Raising a lower bound a few operators at a time: one Be–H σ bond and one unpaired electron of CH₃O···H···BeH with H1 2.25 Å from O and 1.29 Å from Be

The reacting complex CH₃O···H···BeH, with H1 2.25 Å from O and 1.29 Å from Be, in a straight line. We keep 3 electrons in 3 atom-centred combinations of ROHF/6-31G orbitals of the doublet, and freeze the other 20. They are 1 = s(H1), 2 = sp(Be→H1), 3 = p(O).

Let a_p and b_p remove an up and a down electron from orbital p, and E_pq = a_p†a_q + b_p†b_q. Then H = Σ h_pq E_pq + ½ Σ (pq|rs) (E_pq E_rs − δ_qr E_ps) is defined by these rounded integrals, with h_pq = h_qp and (pq|rs) = (qp|rs) = (rs|pq). Any others are set to zero. That can drop small repulsion integrals, apart from their mean field, which we add to h. With that and the rounding, this H is only a model of the active space. Energies are in millihartree.
h11 = −1039, h22 = −693, h33 = −1021, h12 = −371, h13 = −40, h23 = 3
(11|11) = 904, (11|22) = 418, (11|33) = 249, (22|22) = 445, (22|33) = 171, (33|33) = 783
(12|12) = 12
(11|12) = −19, (11|13) = −2, (22|12) = 15, (22|23) = −3, (33|12) = 2, (33|13) = −10, (33|23) = 2

E₀ is the lowest energy of this finite-basis H for N↑ = 2 up and N↓ = 1 down electrons. Write u_p = a_p†a_p and d_p = b_p†b_p for the occupations. ⟨H⟩ is linear in the moments, the expectation values of normal-ordered products, which make up the reduced density matrices (RDMs). As H is real, we can take the state to be real, so that a product and its adjoint have the same moment. Minimizing ⟨H⟩ over all values of the moments that meet a chosen set of necessary conditions is a semidefinite program, and gives a lower bound (the variational 2-RDM method, or bootstrap).

The N-representability conditions that we impose are:
- Sum rules: ⟨(N↑ − 2)X⟩ = ⟨(N↓ − 1)X⟩ = 0, where X is 1, a_p†a_q or b_p†b_q.
- Box bounds: a product of occupations has a moment between 0 and 1, and any other moment is within ±0.5.
- ⟨A†A⟩ ≥ 0 for each single operator A that is a product of one or two creators or annihilators.
- The square O†O has ⟨O†O⟩ ≥ 0 for every real combination O of the operators in a chosen basis, so that their moment matrix ⟨A†B⟩ is positive semidefinite. It has a block for each way of changing N↑ and N↓: a†a (with b†b and 1), a†b, b†a, aa, ba, bb, a†a†, a†b†, b†b†, a, b, a† and b†. Complete blocks give the P (pair), Q (hole pair) and G (particle–hole) conditions.

This H is small enough to diagonalize, so we do that first. To make a trial state, we take the main kets of the exact lowest state, and optimize and round their amplitudes. This trial state, which we don't normalize, gives an upper bound. In its kets, pq creates the singlet pair a_p†b_q† + a_q†b_p†, pp creates a_p†b_p†, and a lone p creates a_p†.
ψ = 50|12 3⟩ + 46|11 3⟩ + 38|22 3⟩ − 5|33 1⟩ − 5|33 2⟩ − 2|11 2⟩ + 2|22 1⟩
Its energy is U ≈ −2534.146, and its correlation energy, counted from the determinant of its most occupied natural orbitals, is 11.1. The orbitals hold 1.08, 0.92 and 1.00 electrons. By the gap we mean U minus the lower bound, and by a gain or loss a rise or fall of the lower bound. We also solve with complete blocks beforehand, and use that bound and E₀ to judge our progress and decide when to stop.

We start with an empty basis. The bound is then −2858.

At each step we look for single operators or small groups that would rule out the current minimizer, and shortlist them, mainly by cheap estimates that use ψ. We try each candidate by solving again, and keep the one that raises the bound most per operator. Those that we show or work through are picked afterwards: the winner, and a sample that favours large gains and violations. Choices are made before rounding, and ties or very near ties are broken arbitrarily. Gains, losses and computed bounds follow from the rounded gaps, so a very small gain or loss shows as zero. Moments, matrix entries, weights and other diagnostics are each rounded from unrounded values, so they can disagree in the last digits, or show as zero when small. Numbers are computed in floating point unless they are called proved. Proved bounds are rounded outwards, and the windows between them come from the printed numbers, as do percentages. By the minimizer we mean the optimal moments, taken near their analytic centre if they aren't unique.

The dual solution is a certificate: it writes ⟨H⟩ as the bound plus nonnegative terms, such as weighted squares. A term's slack is its value in ψ, so the slacks add up to the gap and show where the bound, or ψ, falls short. In a tight certificate, an operator's square can therefore have a large weight only if the operator nearly annihilates ψ. A certificate's split into squares isn't unique, so squares that we quote in different places can come from different splits.

Step 1. The gap is 324. We try 22 candidates, and show 9.
Terms with most slack, taking at most one from each block: 80(0.5 − ⟨b1†b3⟩) has 36; 41(0.5 − ⟨a1†a3⟩) has 20; 41(0.5 − ⟨u2a1†a3⟩) has 20.
(a) The minimizer has ⟨d3⟩ = 1 (0.01 in ψ), ⟨d1⟩ = 0, ⟨d2⟩ = 0, ⟨d1d3⟩ = 0, ⟨d2d3⟩ = 0, ⟨b1†b2⟩ = 0.5 and ⟨d3b1†b2⟩ = 0. For O = b1†b3† + b2†b3†,
⟨O†O⟩ = [1 − ⟨d1⟩ − ⟨d3⟩ + ⟨d1d3⟩] + [1 − ⟨d2⟩ − ⟨d3⟩ + ⟨d2d3⟩] + 2[⟨d3b1†b2⟩ − ⟨b1†b2⟩] = 0.00 + 0.00 − 1.00 = −1.00, against 0.02 in ψ.
Adding b1†b3† and b2†b3† would constrain ⟨b1†b2⟩, whose box-bound term has slack 8. They gain 12.
(b) The minimizer has ⟨a1†b2†b1a2⟩ = −0.5 (0.29 in ψ; coefficient 24 in ⟨H⟩, counting every term with this moment), ⟨u1d1⟩ = 0, ⟨u1d2⟩ = 0, ⟨u2d1⟩ = 0, ⟨u1b1†b2⟩ = 0.5 and ⟨d1a1†a2⟩ = 0.5. For O = b1a1 − b2a1 − b1a2,
⟨O†O⟩ = ⟨u1d1⟩ + ⟨u1d2⟩ + ⟨u2d1⟩ − 2⟨u1b1†b2⟩ − 2⟨d1a1†a2⟩ + 2⟨a1†b2†b1a2⟩ = 0.00 + 0.00 + 0.00 − 1.00 − 1.00 − 1.00 = −3.00, against 0.34 in ψ.
Adding b1a1, b2a1 and b1a2 would constrain ⟨a1†b2†b1a2⟩, ⟨u1b1†b2⟩ and ⟨d1a1†a2⟩, whose box-bound terms have slack 19 + 16 + 13 = 48. They gain 80.
(c) The minimizer has ⟨d2a1†a2⟩ = −0.5 (0.22 in ψ; coefficient 30 in ⟨H⟩), ⟨u2⟩ = 1 (0.46 in ψ), ⟨u1⟩ = 1 (0.54 in ψ), ⟨u2d2⟩ = 0 and ⟨a1†a2⟩ = 0.5. For O = a1†b2† + a2†b2†,
⟨O†O⟩ = [1 − ⟨u1⟩ − ⟨d2⟩ + ⟨u1d2⟩] + [1 − ⟨u2⟩ − ⟨d2⟩ + ⟨u2d2⟩] + 2[⟨d2a1†a2⟩ − ⟨a1†a2⟩] = 0.00 + 0.00 − 2.00 = −2.00, against less than 0.01 in ψ.
Adding a1†b2† and a2†b2† would constrain ⟨d2a1†a2⟩ and ⟨a1†a2⟩, whose box-bound terms have slack 8 + 4 = 12. They gain 26.
Gains from other candidates: a1†a2, u3 and b2†b1 → 12; a1†b1, a2†b1 and a2†b2 → 59; b2†a1, b2†a2 and b2†a3 → 10; b1a1 and b2a1 → 34; b1a1 and b1a2 → 34; a1†b2†, a2†b1† and a2†b2† → 51.
We keep b1a1, b2a1 and b1a2. The operator b2a1 − 0.9 b1a1 takes an electron from the antibonding combination of sp(Be→H1) and s(H1), φ2 − 0.9φ1 (where φ_p is orbital p), which holds only 0.008 down electrons. So its square averages to only 0.0086 in ψ, against 0.29 for b2a1 alone. The new certificate has b2a1 in the square of b1a1 − 0.35 b2a1 − 0.35 b1a2, with weight 96, and its cross terms with b2a1 supply all of the coefficient 24 of ⟨a1†b2†b1a2⟩ in ⟨H⟩.

Step 2. The gap is 244.4. We try 22 candidates, and show 10.
(a) The minimizer has ⟨d2a1†a2⟩ = 0 (0.22 in ψ; coefficient 30 in ⟨H⟩), ⟨u2⟩ = 0.67 (0.46 in ψ), ⟨u2d2⟩ = 0 (0.17 in ψ), ⟨u1⟩ = 0.67, ⟨d2⟩ = 0.33, ⟨u1d2⟩ = 0.33 and ⟨a1†a2⟩ = 0.5. For O = a2†b2† + 0.7 a1†b2†,
⟨O†O⟩ = [1 − ⟨u2⟩ − ⟨d2⟩ + ⟨u2d2⟩] + 0.49[1 − ⟨u1⟩ − ⟨d2⟩ + ⟨u1d2⟩] + 1.4[⟨d2a1†a2⟩ − ⟨a1†a2⟩] = 0.00 + 0.16 − 0.70 = −0.54, against 0.014 in ψ.
Adding a1†b2† and a2†b2† would constrain ⟨a1†a2⟩, whose box-bound term has slack 3. They gain 11.3.
(b) The minimizer has ⟨a1†b1†b2a2⟩ = −0.5 (0.20 in ψ; coefficient 24 in ⟨H⟩) and ⟨u1d1⟩ = 0. For O = b1a1 + b2a2,
⟨O†O⟩ = ⟨u1d1⟩ + ⟨u2d2⟩ + 2⟨a1†b1†b2a2⟩ = 0.00 + 0.00 − 1.00 = −1.00, against 0.82 in ψ.
Adding b2a2 would constrain ⟨a1†b1†b2a2⟩, whose box-bound term has slack 17. It gains 71.6.
(c) The minimizer has ⟨d1a1†a3⟩ = 0.5 (0.01 in ψ; coefficient −4 in ⟨H⟩) and ⟨u3d1⟩ = 0.33. For O = b1a1 − 0.7 b1a3,
⟨O†O⟩ = ⟨u1d1⟩ + 0.49⟨u3d1⟩ − 1.4⟨d1a1†a3⟩ = 0.00 + 0.16 − 0.70 = −0.54, against 0.49 in ψ.
Adding b1a3 would constrain ⟨d1a1†a3⟩ and ⟨d1a2†a3⟩, whose box-bound terms have slack 1 + 1 = 2. It gains 2.0. The new minimizer satisfies this square mainly by moving ⟨d1a1†a3⟩ from 0.5 to 0.00.
Gains from other candidates: a2†a1, u3 and b1†b2 → 5.2; a1†b1 and a1†b2 → 70.1; a1†b2 and a2†b1 → 12.0; b2†a1, b2†a2 and b2†a3 → 8.2; b3a1 → 2.5; a1†b1† and a1†b2† → 61.2; a1†b2† and a3†b2† → 2.6.
We keep b2a2, which takes a pair from sp(Be→H1). The operator b2a2 − 0.9 b1a2 takes an electron from the antibonding combination of sp(Be→H1) and s(H1), φ2 − 0.9φ1, which holds only 0.008 down electrons. So its square averages to only 0.0057 in ψ, against 0.17 for b2a2 alone. The new certificate has b2a2 in the square of b2a2 − 0.41 b1a2 + 0.03 b1a1 + …, with weight 418, and its cross terms with b2a2 supply all of the coefficient 24 of ⟨a1†b1†b2a2⟩ in ⟨H⟩.

Step 3. The gap is 172.8. We try 22 candidates, and show 12.
(a) The minimizer has ⟨b1†b3⟩ = 0.5 (0.06 in ψ; coefficient −80 in ⟨H⟩), ⟨d1⟩ = 0.27, ⟨d3⟩ = 0, ⟨d1d2⟩ = 0, ⟨d2d3⟩ = 0 and ⟨d2b1†b3⟩ = 0. For O = b2†b3 − 0.8 b2†b1,
⟨O†O⟩ = [⟨d3⟩ − ⟨d2d3⟩] + 0.64[⟨d1⟩ − ⟨d1d2⟩] − 1.6[⟨b1†b3⟩ − ⟨d2b1†b3⟩] = 0.00 + 0.17 − 0.80 = −0.63, against 0.26 in ψ.
Adding b2†b1 and b2†b3 would constrain ⟨b1†b3⟩, whose box-bound term has slack 36. They gain 37.4.
(b) The minimizer has ⟨d3a1†a2⟩ = 0.5 (0.00 in ψ; coefficient 4 in ⟨H⟩), ⟨u1d3⟩ = 0 and ⟨u2d3⟩ = 0. For O = a1†b3 + a2†b3,
⟨O†O⟩ = [⟨d3⟩ − ⟨u1d3⟩] + [⟨d3⟩ − ⟨u2d3⟩] − 2⟨d3a1†a2⟩ = 0.00 + 0.00 − 1.00 = −1.00, against 0 in ψ.
Adding a1†b3 and a2†b3 would constrain ⟨d3a1†a2⟩, whose box-bound term has slack 9. They gain 52.9.
Gains from other candidates: d1 and b1†b3 → 37.4; b3†b1 and d3 → 37.4; b3a1 → 3.5; b3a1, b1a3 and b3a3 → 44.4; b1a3 → 4.0; b2a3 → 2.9; a1†b2† and a2†b2† → 52.9; a1†b2† and a3†b2† → 4.0; b1†b2† and b2†b3† → 37.4; b1 and b3 → 37.4.
We keep a1†b3 and a2†b3. The operator a1†b3 + 0.9 a2†b3 puts an electron into the bonding combination of s(H1) and sp(Be→H1), φ1 + 0.9φ2, which already holds 0.99 up electrons. So its square averages to only 0.000029 in ψ, against 0.0029 for a1†b3 alone. The new certificate has a1†b3 in the square of a1†b3 + 0.77 a2†b3, with weight 474.

Step 4. The gap is 119.9. We try 22 candidates, and show 11.
Terms with most slack: 80(0.5 − ⟨b1†b3⟩) has 36; 41(0.5 − ⟨a1†a3⟩) has 20; 41(0.5 − ⟨u2a1†a3⟩) has 20.
(a) The minimizer has ⟨b1†b3⟩ = 0.5 (0.06 in ψ; coefficient −80 in ⟨H⟩), ⟨d1⟩ = 0.58, ⟨d3⟩ = 0 and ⟨d1d3⟩ = 0. For O = b1†b3 − 0.6 d1,
⟨O†O⟩ = [⟨d3⟩ − ⟨d1d3⟩] + 0.36⟨d1⟩ − 1.2⟨b1†b3⟩ = 0.00 + 0.21 − 0.60 = −0.39, against 0.13 in ψ.
Adding d1 and b1†b3 would constrain ⟨b1†b3⟩, whose box-bound term has slack 36. They gain 37.8.
(b) The minimizer has ⟨d2⟩ = 0.42, ⟨d1d2⟩ = 0, ⟨d2d3⟩ = 0 and ⟨d2b1†b3⟩ = 0. For O = b1†b2† − 0.6 b2†b3†,
⟨O†O⟩ = [1 − ⟨d1⟩ − ⟨d2⟩ + ⟨d1d2⟩] + 0.36[1 − ⟨d2⟩ − ⟨d3⟩ + ⟨d2d3⟩] − 1.2[⟨b1†b3⟩ − ⟨d2b1†b3⟩] = 0.00 + 0.21 − 0.60 = −0.39, against 0.13 in ψ.
Adding b1†b2† and b2†b3† would constrain ⟨b1†b3⟩, whose box-bound term has slack 36. They gain 37.8.
Gains from other candidates: the constant and b1†b3 → 34.8; b2†b1 and b2†b3 → 37.8; b3†b1 and d3 → 37.8; a2†b1 → 2.0; a2†b2 → 4.5; a3†b3 → 15.0; b3a1 → 3.5; b1a3, b2a3 and b3a3 → 19.6; b1 and b3 → 37.8.
We keep d1 and b1†b3. To see why b1†b3 and d1 go together, note that b1†b3|33 2⟩ = −d1|12 3⟩. These kets have amplitudes −5 and 50 in ψ, so they cancel in b1†b3 − 0.1 d1. Its square averages to 0.000023 in ψ, against 0.0058 for b1†b3 alone. The new certificate has d1 in the square of b1†b3 − 0.16 d1, with weight 272.

In tables, O combines the new operators, and perhaps some already in the basis, so that its square has a negative average at the minimizer.

Step 5. The gap is 82.1. We try 24 candidates, and show 7.
Terms with most slack: 41(0.5 − ⟨a1†a3⟩) has 20; 41(0.5 − ⟨u2a1†a3⟩) has 20.
The off-diagonal moments that lower the minimizer's energy most, relative to ψ, are ⟨a1†a3⟩ = 0.5 (0.02 in ψ; coefficient −80 in ⟨H⟩), ⟨d3a1†a3⟩ = 0.5 (0.00 in ψ; coefficient −20 in ⟨H⟩) and ⟨u3b1†b3⟩ = 0.5 (0.06 in ψ; coefficient −20 in ⟨H⟩).
The minimizer has ⟨d1a2†a3⟩ = −0.5 (−0.01 in ψ; coefficient 0 in ⟨H⟩), ⟨u2⟩ = 0.48, ⟨d1⟩ = 0.58 and ⟨u2u3⟩ = 0.48. For O = a3†a2 + 0.6 d1,
⟨O†O⟩ = [⟨u2⟩ − ⟨u2u3⟩] + 0.36⟨d1⟩ + 1.2⟨d1a2†a3⟩ = 0.00 + 0.21 − 0.60 = −0.39, against 0.18 in ψ.
Adding a3†a2 would constrain ⟨d1a2†a3⟩, whose box-bound term has slack 1. It gains 2.8.
Other candidates:
add | O | ⟨O†O⟩ | in ψ | gain
a1†a3 | b1†b3 + 0.6 a1†a3 − 0.6 d1 | −0.076 | 0.29 | 0.0
a3†b3 | a1†b3 + a3†b3 | −1.0 | <0.01 | 15.0
a2a1, a3a2 | a2a1 + 0.6 a3a2 | −0.43 | 0.14 | 31.4
b3a2 | b3a2 − 0.9 b2a2 | −0.78 | 0.10 | 3.5
a1†b2†, a2†b2†, a3†b2† | a3†b2† + 0.6 a1†b2† − 0.6 a2†b2† | −2.0 | 0.36 | 10.0
a1†, a3† | a3† + 0.6 a1† | −0.43 | 0.14 | 31.4
We keep a2a1 and a3a2.

Step 6. The gap is 50.7. We try 25 candidates, and show 11.
Terms with most slack: 16(0.5 − ⟨d3a1†a3⟩) has 8; 16(0.5 − ⟨u3b1†b3⟩) has 7; the square of a2a1 + 0.4 a3a2 with weight 106 has 6.
(a) The minimizer has ⟨u2b2†b3⟩ = 0.5 (0.02 in ψ; coefficient −6 in ⟨H⟩), ⟨u2d2⟩ = 0.14 and ⟨u2d3⟩ = 0.02. For O = b3a2 − 0.9 b2a2,
⟨O†O⟩ = ⟨u2d3⟩ + 0.81⟨u2d2⟩ − 1.8⟨u2b2†b3⟩ = 0.02 + 0.11 − 0.90 = −0.77, against 0.10 in ψ.
Adding b3a2 would constrain ⟨u2b1†b3⟩ and ⟨u2b2†b3⟩, whose box-bound terms have slack 2 + 1 = 3. It gains 3.5.
(b) The minimizer has ⟨d3a1†a3⟩ = 0.5 (0.00 in ψ; coefficient −20 in ⟨H⟩), ⟨d3⟩ = 0.02, ⟨u1d3⟩ = 0.02 and ⟨u3d3⟩ = 0. For O = a1†b3 + a3†b3,
⟨O†O⟩ = [⟨d3⟩ − ⟨u1d3⟩] + [⟨d3⟩ − ⟨u3d3⟩] − 2⟨d3a1†a3⟩ = 0.00 + 0.02 − 1.00 = −0.98, against less than 0.01 in ψ.
Adding a3†b3 would constrain ⟨d3a1†a3⟩ and ⟨d3a2†a3⟩, whose box-bound terms have slack 8 + 3 = 11. It gains 13.6.
Gains from other candidates: u1 → 0.6; u2, u3 and b2†b3 → 12.9; a2†a3 → 0.0; a3†a1 → 0.0; a3†a1, a3†a2 and d3 → 16.6; a3†a1 and d3 → 9.6; u3 → 6.6; b2a3 → 5.0; a3†b1† and a3†b3† → 5.3.
We keep a3†b3, which flips the spin in p(O). The new certificate has a3†b3 in the square of a1†b3 − 0.5 a2†b3 + 0.48 a3†b3, with weight 21, and its cross terms with a3†b3 supply all of the coefficient −20 of ⟨d3a1†a3⟩ in ⟨H⟩.

Step 7. The gap is 37.1. We try 26 candidates, and show 8.
Slack in each block or other part of the certificate, leaving out any that rounds to zero: box bounds 27.1, single operators 0.1, a†a 0.7, a†b 0.2, aa 5.5, ba 3.5.
Terms with most slack: 16(0.5 − ⟨u3b1†b3⟩) has 7; the square of a2a1 + 0.38 a3a2 with weight 105 has 5; 367(0.5 − ⟨u3b1†b2⟩) has 5.
(a) The minimizer has ⟨u2b2†b3⟩ = 0.5 (0.02 in ψ; coefficient −6 in ⟨H⟩) and ⟨u2b1†b3⟩ = −0.5 (0.03 in ψ; coefficient 0 in ⟨H⟩). For A = a2†b3, B = a2†b2 and C = a2†b1,
⟨A†A⟩ = ⟨d3⟩ − ⟨u2d3⟩ = 0.00
⟨A†B⟩ = ⟨b2†b3⟩ − ⟨u2b2†b3⟩ = −0.75, ⟨B†B⟩ = ⟨d2⟩ − ⟨u2d2⟩ = 0.23
⟨A†C⟩ = ⟨b1†b3⟩ − ⟨u2b1†b3⟩ = 0.61, ⟨B†C⟩ = ⟨b1†b2⟩ − ⟨u2b1†b2⟩ = 0.27, ⟨C†C⟩ = ⟨d1⟩ − ⟨u2d1⟩ = 0.25
So O = A + 0.8B − 0.7C has ⟨O†O⟩ = −2.1, against 0.02 in ψ.
Adding a2†b1 and a2†b2 would constrain ⟨u2b1†b3⟩ and ⟨u2b2†b3⟩, whose box-bound terms have slack 2.1 + 1.4 = 3.5. They gain 19.3, and separately they gain 2.3 and 4.4.
(b) The minimizer has ⟨u2b2†b3⟩ = 0.5 (0.02 in ψ; coefficient −6 in ⟨H⟩), ⟨u2d2⟩ = 0.14 and ⟨u2d3⟩ = 0.02. For O = b3a2 − 0.9 b2a2,
⟨O†O⟩ = ⟨u2d3⟩ + 0.81⟨u2d2⟩ − 1.8⟨u2b2†b3⟩ = 0.02 + 0.11 − 0.90 = −0.77, against 0.10 in ψ.
Adding b3a2 would constrain ⟨u2b1†b3⟩ and ⟨u2b2†b3⟩, whose box-bound terms have slack 2.1 + 1.4 = 3.5. It gains 3.5.
Gains from other candidates: a2†a3 → 0.0; u3 → 6.5; b1†b2 → 5.9; a3†b1 → 6.7; a3†b2 → 1.3; b2a3 → 1.4.
We keep a2†b1 and a2†b2. The operator a2†b2 − 0.9 a2†b1 takes an electron from the antibonding combination of sp(Be→H1) and s(H1), φ2 − 0.9φ1, which holds only 0.008 down electrons. So its square averages to only 0.0086 in ψ, against 0.29 for a2†b2 alone. The new certificate has a2†b2 in the square of a2†b1 − 0.93 a2†b2 + …, with weight 393, and its cross terms with a2†b2 supply all of the coefficient −742 of ⟨b1†b2⟩ in ⟨H⟩.

Step 8. The gap is 17.81. We try 24 candidates, and show 10.
Slack by part: box bounds 14.2, single operators 0.1, a†b 0.4, aa 2.4, ba 0.7.
Terms with most slack: 16(0.5 − ⟨u3b1†b3⟩) has 7.1; 6.0(0.5 + ⟨d1a2†a3⟩) has 2.9.
(a) The minimizer has ⟨u3b1†b3⟩ = 0.5 (0.06 in ψ; coefficient −20 in ⟨H⟩), ⟨d1⟩ = 0.54, ⟨d3⟩ = 0.01, ⟨u3d1⟩ = 0.54, ⟨u3d3⟩ = 0.00 and ⟨b1†b3⟩ = 0.06. For O = a3†b1 + a3†b3,
⟨O†O⟩ = [⟨d1⟩ − ⟨u3d1⟩] + [⟨d3⟩ − ⟨u3d3⟩] + 2[⟨b1†b3⟩ − ⟨u3b1†b3⟩] = 0.00 + 0.01 − 0.88 = −0.87, against less than 0.001 in ψ.
Adding a3†b1 would constrain ⟨u3b1†b3⟩ and ⟨d1a2†a3⟩, whose box-bound terms have slack 7.1 + 2.9 = 10.0. It gains 10.02.
(b) The minimizer has ⟨d1a1†a3⟩ = 0.5 (0.01 in ψ; coefficient −4 in ⟨H⟩), ⟨u1⟩ = 0.54 and ⟨u1u3⟩ = 0.52. For O = a3†a1 − 0.6 d1,
⟨O†O⟩ = [⟨u1⟩ − ⟨u1u3⟩] + 0.36⟨d1⟩ − 1.2⟨d1a1†a3⟩ = 0.02 + 0.19 − 0.60 = −0.39, against 0.18 in ψ.
Adding a3†a1 would constrain ⟨d1a1†a3⟩, whose box-bound term has slack 2.0. It gains 1.57.
Gains from other candidates: u3 → 6.97; u3 and b2†b3 → 8.79; b1†b2 → 0.13; a1†b1 → 8.36; a1†b1 and a1†b2 → 10.47; b3a1 → 6.48; b1a3 → 4.03; a3†b1† and a3†b3† → 6.75.
We keep a3†b1, which moves an electron from s(H1) to p(O) and flips its spin.

Step 9. The gap is 7.79. We try 24 candidates, and show 11.
Slack by part: box bounds 4.2, a†a 0.1, a†b 0.4, aa 2.4, ba 0.7.
Terms with most slack: the square of a2a1 + 0.21 a3a2 with weight 192 has 2.4; 4.0(0.5 + ⟨u3b2†b3⟩) has 2.2; 4.0(0.5 − ⟨d1a1†a3⟩) has 2.0.
(a) The minimizer has ⟨d2a1†a3⟩ = −0.41 (0.01 in ψ; coefficient 0 in ⟨H⟩). For A = b2†a1, B = b2†a3 and C = b2†a2,
⟨A†A⟩ = ⟨u1⟩ − ⟨u1d2⟩ = 0.25
⟨A†B⟩ = ⟨a1†a3⟩ − ⟨d2a1†a3⟩ = 0.50, ⟨B†B⟩ = ⟨u3⟩ − ⟨u3d2⟩ = 0.54
⟨A†C⟩ = ⟨a1†a2⟩ − ⟨d2a1†a2⟩ = 0.27, ⟨B†C⟩ = ⟨a2†a3⟩ − ⟨d2a2†a3⟩ = −0.01, ⟨C†C⟩ = ⟨u2⟩ − ⟨u2d2⟩ = 0.30
So O = A − 0.7B − 0.5C has ⟨O†O⟩ = −0.39, against 0.29 in ψ.
Adding b2†a1, b2†a2 and b2†a3 gains 1.68.
(b) The minimizer has ⟨u1b2†b3⟩ = 0.29 (0.03 in ψ; coefficient 0 in ⟨H⟩), ⟨b2†b3⟩ = −0.20 (0.05 in ψ; coefficient 6 in ⟨H⟩), ⟨d2⟩ = 0.45, ⟨d3⟩ = 0.01, ⟨u1d2⟩ = 0.29 and ⟨u1d3⟩ = 0.01. For O = a1†b3 + 0.8 a1†b2,
⟨O†O⟩ = [⟨d3⟩ − ⟨u1d3⟩] + 0.64[⟨d2⟩ − ⟨u1d2⟩] + 1.6[⟨b2†b3⟩ − ⟨u1b2†b3⟩] = 0.00 + 0.10 − 0.78 = −0.68, against 0.15 in ψ.
Adding a1†b2 gains 2.37.
(c) The minimizer has ⟨d1a1†a3⟩ = 0.5 (0.01 in ψ; coefficient −4 in ⟨H⟩), ⟨d1⟩ = 0.54, ⟨u1d1⟩ = 0.24 and ⟨u3d1⟩ = 0.54. For O = a3†b1 + 0.7 a1†b1,
⟨O†O⟩ = [⟨d1⟩ − ⟨u3d1⟩] + 0.49[⟨d1⟩ − ⟨u1d1⟩] − 1.4⟨d1a1†a3⟩ = 0.00 + 0.15 − 0.70 = −0.55, against 0.13 in ψ.
Adding a1†b1 would constrain ⟨d1a1†a3⟩, whose box-bound term has slack 2.0. It gains 4.04.
Gains from other candidates: a1†a3 → 0.00; a3†a1 → 1.99; u3, b2†b1 and b2†b3 → 2.23; a3†b2 → 0.37; a3a1 → 0.05; b2a3 → 1.58; a1†b1† and a3†b1† → 1.37; a1†b2† and a3†b2† → 1.82.
We keep a1†b1, which flips the spin in s(H1). The operator a1†b1 + 0.9 a2†b1 puts an electron into the bonding combination of s(H1) and sp(Be→H1), φ1 + 0.9φ2, which already holds 0.99 up electrons. So its square averages to only 0.0086 in ψ, against 0.29 for a1†b1 alone. The new certificate has a1†b1 in the square of a1†b1 + 0.6 a2†b1 + 0.44 a2†b2 + 0.006 a3†b1 + …, with weight 315, and its cross terms with a1†b1 supply all of the coefficient −4 of ⟨d1a1†a3⟩ in ⟨H⟩.

Step 10. The gap is 3.75. We try 22 candidates, and show 8.
Terms with most slack: 4.0(0.5 + ⟨u3b2†b3⟩) has 2.2; the square of a2a1 + 0.12 a3a2 with weight 330 has 0.9.
(a) The minimizer has ⟨u3b2†b3⟩ = −0.5 (0.05 in ψ; coefficient 4 in ⟨H⟩), ⟨u3d2⟩ = 0.45 and ⟨u3d3⟩ = 0.01. For O = b3a3 + 0.7 b2a3,
⟨O†O⟩ = ⟨u3d3⟩ + 0.49⟨u3d2⟩ + 1.4⟨u3b2†b3⟩ = 0.01 + 0.22 − 0.70 = −0.47, against 0.30 in ψ.
Adding b2a3 and b3a3 would constrain ⟨u3b2†b3⟩, whose box-bound term has slack 2.20. They gain 1.83, and separately they gain 0.02 and 0.00.
(b) The minimizer has ⟨u1b2†b3⟩ = 0.32 (0.03 in ψ; coefficient 0 in ⟨H⟩) and ⟨b2†b3⟩ = −0.21 (0.05 in ψ; coefficient 6 in ⟨H⟩). For A = a1†b3†, B = a1†b2† and C = a2†b3†,
⟨A†A⟩ = 1 − ⟨u1⟩ − ⟨d3⟩ + ⟨u1d3⟩ = 0.46
⟨A†B⟩ = −⟨b2†b3⟩ + ⟨u1b2†b3⟩ = 0.53, ⟨B†B⟩ = 1 − ⟨u1⟩ − ⟨d2⟩ + ⟨u1d2⟩ = 0.30
⟨A†C⟩ = −⟨a1†a2⟩ + ⟨d3a1†a2⟩ = −0.49, ⟨B†C⟩ = ⟨a1†b2†b3a2⟩ = 0.03, ⟨C†C⟩ = 1 − ⟨u2⟩ − ⟨d3⟩ + ⟨u2d3⟩ = 0.53
So O = A − 0.9B + 0.6C has ⟨O†O⟩ = −0.68, against 0.31 in ψ.
Adding a1†b2†, a1†b3† and a2†b3† gains 2.09.
(c) The minimizer has ⟨u1b2†b3⟩ = 0.32 (0.03 in ψ; coefficient 0 in ⟨H⟩), ⟨b2†b3⟩ = −0.21 (0.05 in ψ; coefficient 6 in ⟨H⟩), ⟨d2⟩ = 0.45, ⟨d3⟩ = 0.01, ⟨u1d2⟩ = 0.29 and ⟨u1d3⟩ = 0.00. For O = a1†b3 + 0.9 a1†b2,
⟨O†O⟩ = [⟨d3⟩ − ⟨u1d3⟩] + 0.81[⟨d2⟩ − ⟨u1d2⟩] + 1.8[⟨b2†b3⟩ − ⟨u1b2†b3⟩] = 0.01 + 0.13 − 0.95 = −0.81, against 0.18 in ψ.
Adding a1†b2 gains 3.16.
Gains from other candidates: u3 and b2†b3 → 1.78; a3†b2 → 0.13; b3a1 → 0.13; b3a2 → 0.33; b1a3, b2a3 and b3a3 → 2.23.
We keep a1†b2, which moves an electron from sp(Be→H1) to s(H1) and flips its spin. Note that a1†b2|22 3⟩ = −a2†b1|11 3⟩. These kets have amplitudes 38 and 46 in ψ, so they cancel in a1†b2 + 0.83 a2†b1. Its square averages to less than 0.0001 in ψ, against 0.17 for a1†b2 alone. The new certificate has a1†b2 in the square of a1†b2 + 0.49 a2†b1 − 0.2 a1†b1 + 0.1 a2†b2 + …, with weight 286, and its cross terms with a1†b2 supply −116 of the coefficient −742 of ⟨b1†b2⟩ in ⟨H⟩.

If a square averages to −v at the minimizer, forcing it up to zero should raise the bound by about kv²/2, where k is its stiffness. A new operator often gains more than that, since it allows other squares too. One extra solve gives the stiffness of every square: 1/k = gᵀ(∇²Φ)⁻¹g, where g is the gradient of that average with respect to the independent moments, and Φ = −μ Σ log det is the interior-point solver's barrier, summed over the blocks and scalar inequalities, at the central path's point with μ = gap/200. These estimates can be a poor guide, so we leave them out at steps where box bounds account for much of the gap, and out of a step's table, or its set of worked examples, if that has an estimate far above the gap.

Step 11. The gap is 0.594. We try 20 candidates, and show 9.
Terms with most slack: the square of a3†b1 − 0.29 a1†b3 − 0.25 a2†b3 + 0.19 a2†b2 + … with weight 545 has 0.32; the square of a2a1 + 0.07 a3a2 with weight 585 has 0.17; the square of b2a2 − 0.52 b2a1 − 0.47 b1a2 + 0.24 b1a1 with weight 626 has 0.11.
(a) The minimizer has ⟨b2†b3⟩ = 0.017 (0.051 in ψ; coefficient 6 in ⟨H⟩), ⟨d2⟩ = 0.454, ⟨d3⟩ = 0.008, ⟨u3d2⟩ = 0.454, ⟨u3d3⟩ = 0.006 and ⟨u3b2†b3⟩ = 0.052. For O = a3†b2 + a3†b3,
⟨O†O⟩ = [⟨d2⟩ − ⟨u3d2⟩] + [⟨d3⟩ − ⟨u3d3⟩] + 2[⟨b2†b3⟩ − ⟨u3b2†b3⟩] = 0.000 + 0.002 − 0.070 = −0.068, against 0.0005 in ψ.
Adding a3†b2 would give the enlarged matrix the lowest eigenvalue −0.043, whose eigenvector's square has stiffness 0.10, which suggests a gain of less than 0.001. It gains 0.512.
(b) The minimizer has ⟨u1d2⟩ = 0.2850 (0.291 in ψ), ⟨d2a1†a3⟩ = 0.026 (0.009 in ψ; coefficient 0 in ⟨H⟩), ⟨u2d1⟩ = 0.2927, ⟨a1†b2†b1a2⟩ = 0.2888 and ⟨a2†b1†b2a3⟩ = −0.003. For O = b2a1 − b1a2 − 0.06 b2a3,
⟨O†O⟩ = ⟨u1d2⟩ + ⟨u2d1⟩ + 0.0036⟨u3d2⟩ − 2⟨a1†b2†b1a2⟩ − 0.12⟨d2a1†a3⟩ + 0.12⟨a2†b1†b2a3⟩ = 0.28500 + 0.29270 + 0.00163 − 0.57760 − 0.00312 − 0.00036 = −0.00175, against 0.00013 in ψ.
Adding b2a3 would give eigenvalue −0.0011 and stiffness 710, so we expect less than 0.001. It gains 0.383.
(c) The minimizer has ⟨d3⟩ = 0.0081 (0.0058 in ψ) and ⟨a1†a3⟩ = 0.032 (0.020 in ψ; coefficient −80 in ⟨H⟩). For A = a3†b3† and B = a1†b3†,
⟨A†A⟩ = 1 − ⟨u3⟩ − ⟨d3⟩ + ⟨u3d3⟩ = 0.0000
⟨A†B⟩ = −⟨a1†a3⟩ + ⟨d3a1†a3⟩ = −0.029, ⟨B†B⟩ = 1 − ⟨u1⟩ − ⟨d3⟩ + ⟨u1d3⟩ = 0.46
So O = A + 0.06B has ⟨O†O⟩ = −0.0018, against 0.00013 in ψ.
Adding a1†b3† and a3†b3† would give eigenvalue −0.0018 and stiffness 190000, so we expect 0.31. They gain 0.507.
Gains from other candidates: b1†b2 → 0.000; a3a1 → 0.000; b3a1 → 0.000; b3a2 → 0.000; a1†b1† and a3†b1† → 0.337; a1†, a2† and a3† → 0.000.
We keep a3†b2, which moves an electron from sp(Be→H1) to p(O) and flips its spin. Note that a3†b2|22 1⟩ = −a1†b2|22 3⟩. These kets have amplitudes 2 and 38 in ψ, so they cancel in a3†b2 + 0.053 a1†b2. Its square averages to less than 0.0000001 in ψ, against 0.00046 for a3†b2 alone. The new certificate has a3†b2 in the square of a3†b2 − 0.15 a3†b1 + 0.04 a1†b2, with weight 1137, and its cross terms with a3†b2 supply −343 of the coefficient −742 of ⟨b1†b2⟩ in ⟨H⟩.

With 17 operators added, the bound is −2534.228 and the gap is 0.082. We stop here, because little is left to gain in this way.

Completing every block, which gives all of P, Q and G, would leave a gap of 0.082. Adding the T1 and T2 conditions as well, ⟨O†O + OO†⟩ ≥ 0 for every cubic O, would leave 0.082.

To see which of the first 10 choices still matter, we take each out of the final basis in turn:
operators | gain when added | loss if removed now
b1a1, b2a1, b1a2 | 80 | 0.000
b2a2 | 71.6 | 0.000
a1†b3, a2†b3 | 52.9 | 57.9
d1, b1†b3 | 37.8 | 0.000
a2a1, a3a2 | 31.4 | 0.000
a3†b3 | 13.6 | 8.58
a2†b1, a2†b2 | 19.3 | 10.25
a3†b1 | 10.02 | 5.50
a1†b1 | 4.04 | 3.62
a1†b2 | 3.16 | 3.54

A cheaper search takes the candidate with the highest score per operator at each step, without trying the others. Let −v be the lowest eigenvalue that the candidate's block would have at the minimizer, and s the average in ψ of that eigenvector's square. From the same start, each score picks up to 13 operators, and stops sooner if it finds no candidate that fits. These are its picks, and the gap after each:
By the violation v: a1†b2† and a2†b2† → 298.4; a3†b2† → 288.9; a2†b3† → 284.4; a1†b3† → 256.2; a2†b1† → 235.3; a1†b1† → 151.6; a3†b1† → 115.3; a3†b3† → 83.9; d1, b1†b2 and b1†b3 → 14.72; a3†a2 → 12.46.
By the relative violation v/(v + s): a1†b3 and a2†b3 → 311; a3†b3 → 296.9; a3†b2 → 295.4; a2†b1 → 293.4; a1†b1 → 251.4; a2†b2 → 223.4; a1†b2 → 137.5; a3†b1 → 0.082.
By their product v²/(v + s): a1†b2† and a2†b2† → 298.4; a3†b2† → 288.9; a2†b1† → 264.8; a1†b3† and a2†b3† → 235.3; a1†b1† → 151.6; a3†b1† → 115.3; a3†b3† → 83.9; d1, b1†b2 and b1†b3 → 14.72; a3†a2 → 12.46.
The search above left 17.81 after 13 operators.

For a proof in whole numbers, we take the conditions that we chose, and leave out operators or split blocks wherever that loses little. We then search for whole numbers near their sum-of-squares certificate for 40⟨H⟩, by lattice reduction and simulated annealing. Each Gram matrix Z below is given by its lower triangle. It is positive semidefinite, since in Gaussian elimination every pivot is positive, and so Σ Z_AB ⟨A†B⟩ ≥ 0.

a3†b1: 59507
a3†b2: −15000 54987
a1†b3: 0 0 36899
a1†b2: 0 1600 80 36570
a2†b1: −120 0 0 −480 33490
a2†b3: 0 0 14680 0 −2080 29356
a1†b1: 1680 0 −2000 −14160 15520 0 24770
a2†b2: 0 0 0 14160 −15520 200 −480 24770
a3†b3: −1680 0 2000 0 0 −200 0 0 24090
Pivots: 59507, 51206, 36899, 36520, 33483, 23386, 11959, 5.1, 8817

Sum rules: (N↑ − 2)(−40438 + 9659 u1 + 160 a1†a2 + 6539 u2 + 301 u3 + 69467 d1 − 29840 b1†b2 − 4160 b1†b3 + 61827 d2 + 160 b2†b3 + 55396 d3) + (N↓ − 1)(−20393 − 8537 u1 + 29520 a1†a2 + 3200 a1†a3 − 19257 u2 − 240 a2†a3 − 28155 d1 + 160 b1†b2 − 31258 d2 − 37574 d3)
Subtract the averages of all these from 40⟨H⟩. For example, these coefficients of 40⟨H⟩ split as follows:
⟨a1†a2⟩: −29680 = −29680 (sum rules)
⟨b1†b2⟩: −29680 = −89360 (a†b) + 59680 (sum rules)
⟨u1b1†b2⟩: −1520 = 28320 (a†b) − 29840 (sum rules)
⟨d1a1†a2⟩: −1520 = −31040 (a†b) + 29520 (sum rules)
⟨a1†b2†b1a2⟩: 960 = 960 (a†b)
⟨u2b1†b2⟩: 1200 = 31040 (a†b) − 29840 (sum rules)
The remainder is −101269 − 101⟨u3⟩ + 42⟨u1u2⟩ + 57⟨u2d3⟩ + 14⟨u3d3⟩ + 75653⟨d1d2⟩ + 75689⟨d1d3⟩ + 75672⟨d2d3⟩, which by the box bounds is at least −101370.
So E₀ ≥ −101370/40. The computed bound was −2534.228, so this shorter proof gives up 0.022.

With the trial state, we have proved −2534.250 ≤ E₀ ≤ −2534.145, a window of 0.105, or 0.95% of ψ's correlation energy. Our earlier diagonalization gave E₀ ≈ −2534.228, so the lower bound is off by 0.022 and the upper by 0.083.